The ground-state spin of Fe₁₆ as a 16-site fragment of the face-centred cubic lattice

All 16 sites are Fe³⁺ (s = 5/2). H = Σ J Sᵢ·Sⱼ over 31 bonds (model values, cm⁻¹):
J = 60 on 1–5, 4–6, 11–13, 12–16
J = 50 on 1–2, 2–5, 3–4, 3–6, 5–8, 5–9, 6–8, 6–9, 7–8, 8–11, 8–12, 9–10, 9–11, 9–12, 11–14, 12–15, 13–14, 15–16
J = 10 on 2–3, 2–6, 3–5, 5–6, 8–9, 11–12, 11–15, 12–14, 14–15
Without diagonalizing, which total spin from 0 to 40 has the least energy E(S)? M is the total Sᶻ.

Bounds are rounded outwards (lower ones down, upper ones up) unless marked “about”. Differences and the percentage come from the printed bounds.

Lieb–Mattis fails on the loop 1–2–5–1, with its 3 antiferromagnetic bonds. A best collinear state turns 5, 6, 7, 10, 11, 12 down and frustrates 9 bonds, for an energy −7687.5 + 2×1562.5 = −4562.5 and |M| = 10. Others tie with it at |M| = 0 and 5. A matrix-product state certifies E(0) ≤ −5814.7. Any sector with a lower bound above that is out.

Split H − 141M into solvable pieces, whose minima add up to a lower bound. S(A) sums the spins on the sites A, and a ⊗ b → c gives the sizes of two spins and of their sum. M′ is a piece's own M:
  3 S₁·S₂ − 6M′ is least at 5/2 ⊗ 5/2 → 1: 3×(−7.75) − 6×1 = −29.25; likewise S₃·S₄, S₁₃·S₁₄ and S₁₅·S₁₆
  8 S₁·S₅ − 16M′ is least at 5/2 ⊗ 5/2 → 1: 8×(−7.75) − 16×1 = −78; likewise S₄·S₆, S₁₁·S₁₃ and S₁₂·S₁₆
  50 S₇·S₈ − 141M′ is least at 5/2 ⊗ 5/2 → 2: 50×(−5.75) − 141×2 = −569.5; likewise S₉·S₁₀
  −10 S₈·S₉ is least at 5/2 ⊗ 5/2 → 5: 10×(−6.25) = −62.5
  5 S₅·S(1,3,8,9) is least at 5/2 ⊗ 10 → 15/2: 5×(−27.5) = −137.5; likewise S₆·S(2,4,8,9), S₁₁·S(8,9,13,15) and S₁₂·S(8,9,14,16)
  23 S(1,2,5)² − 115M′ is least at spin 3/2: 23×3.75 − 115×(3/2) = −86.25; likewise S(3,4,6)², S(11,13,14)² and S(12,15,16)²
  2 S(2,3,5)² − 6M′ is least at spin 1/2: 2×0.75 − 6×(1/2) = −1.5; likewise S(2,3,6)², S(11,14,15)² and S(12,14,15)²
  5 S(5,6,8,9)² is least at spin 0: 5×0 = 0; likewise S(8,9,11,12)²
  S(1,3)·S(2,5) − 4M′ is least at 5 ⊗ 5 → 3: −24 − 4×3 = −36; likewise S(2,4)·S(3,6), S(11,14)·S(13,15) and S(12,15)·S(14,16)
  35 S(8,9)·S(5,6,11,12) is least at 5 ⊗ 10 → 5: 35×(−55) = −1925
Bonds in several pieces get their full J: 46 + 3 + 1 = 50 on 1–2; 46 + 8 + 5 + 1 = 60 on 1–5; 2×4 + 2×1 = 10 on 2–3; 46 + 4 = 50 on 2–5; 5 + 4 + 1 = 10 on 2–6; 35 + 10 + 5 = 50 on 5–8; 2×10 − 10 = 10 on 8–9 (and bonds equivalent by symmetry). The pieces' fields total 115 + 16 + 6 + 4 = 141 on 1, 4, 5, 6, 11, 12, 13, 16; 115 + 3×6 + 2×4 = 141 on 2, 3, 14, 15; 141 on 7, 8, 9, 10. Subtract the squares' s(s+1) terms, 2975. The sum is −4×29.25 − 4×78 − 2×569.5 − 62.5 − 4×137.5 − 4×86.25 − 4×1.5 − 4×36 − 1925 − 2975 = −7575.5, so at M = S, E(S) ≥ −7575.5 + 141S. That reaches −5814.7 at S ≈ 12.49, and excludes S ≥ 13.

A moment bound minimizes ⟨H⟩ requiring only ⟨O†O⟩ ≥ 0 for spin polynomials O of a given degree (at degree 3, scalars and vectors on connected sites), and that S² acts as S(S+1) in the moments used. Optimality adds two facts about a sector's lowest state: ⟨[H, Sᵢ·Sⱼ×Sₖ]⟩ = 0, and ⟨[O, [H, O]]⟩ ≥ 0 for O = Σ c Sᵢ·Sⱼ. Certified bounds on E(S) (costs are for S = 0), with a dash where one wasn't run:
S | multiplets | degree 1 (25 moments, <0.1 s) ≥ | degree 2 (857, 2 s) ≥ | + optimality (857, 2 s) ≥ | + degree 3 (3952, 29 s) ≥ | trial ≤
0 | 1.7×10⁹ | −7213.8 | −5853.8 | −5850.0 | −5820.6 | −5814.7
1 | 4.9×10⁹ | −7217.9 | −5845.7 | −5842.0 | −5812.2 | −5797.3
2 | 7.9×10⁹ | −7203.2 | −5828.5 | −5824.9 | −5793.9 | –
3 | 1.0×10¹⁰ | −7177.8 | −5802.3 | – | – | –
4 | 1.2×10¹⁰ | −7143.9 | −5767.1 | – | – | –
5 | 1.4×10¹⁰ | −7101.6 | −5722.9 | – | – | –
6 | 1.4×10¹⁰ | −7050.8 | −5669.6 | – | – | –
7 | 1.4×10¹⁰ | −6991.5 | −5607.2 | – | – | –
8 | 1.4×10¹⁰ | −6923.8 | −5535.5 | – | – | –
9 | 1.3×10¹⁰ | −6847.6 | −5454.5 | – | – | –
10 | 1.1×10¹⁰ | −6762.8 | −5364.4 | – | – | –
11 | 1.0×10¹⁰ | −6669.7 | −5265.0 | – | – | –
12 | 8.5×10⁹ | −6568.0 | −5156.4 | – | – | –
The spins not listed are already excluded.

Degree 1 removes none; degree 2 removes S = 3 to 12; optimality removes none; degree 3 removes S = 1 and 2. E(0) is enclosed to 5.9 cm⁻¹ (0.10% of 5814.7). So the ground state has S = 0. The lowest level of another spin lies between −5812.2 + 5814.7 = 2.5 and −5797.3 + 5820.6 = 23.3 cm⁻¹ higher. In H − hM, no higher spin crosses before h = 2.5 cm⁻¹, about 2.7 T at g = 2 (0.9337 cm⁻¹ per tesla).

Uncertified, symmetrized ⟨Sᵢ·Sⱼ⟩ at S = 0 in the last relaxation (trial state in brackets), for one bond of each symmetry class: −4.27 (−4.21) on 1–2, −4.68 (−4.71) on 1–5, −2.92 (−3.22) on 2–3, −2.75 (−2.70) on 2–5, −3.33 (−3.31) on 2–6, 5.69 (5.70) on 5–6, −6.44 (−6.44) on 5–8, −7.03 (−7.03) on 7–8, 6.06 (6.06) on 8–9.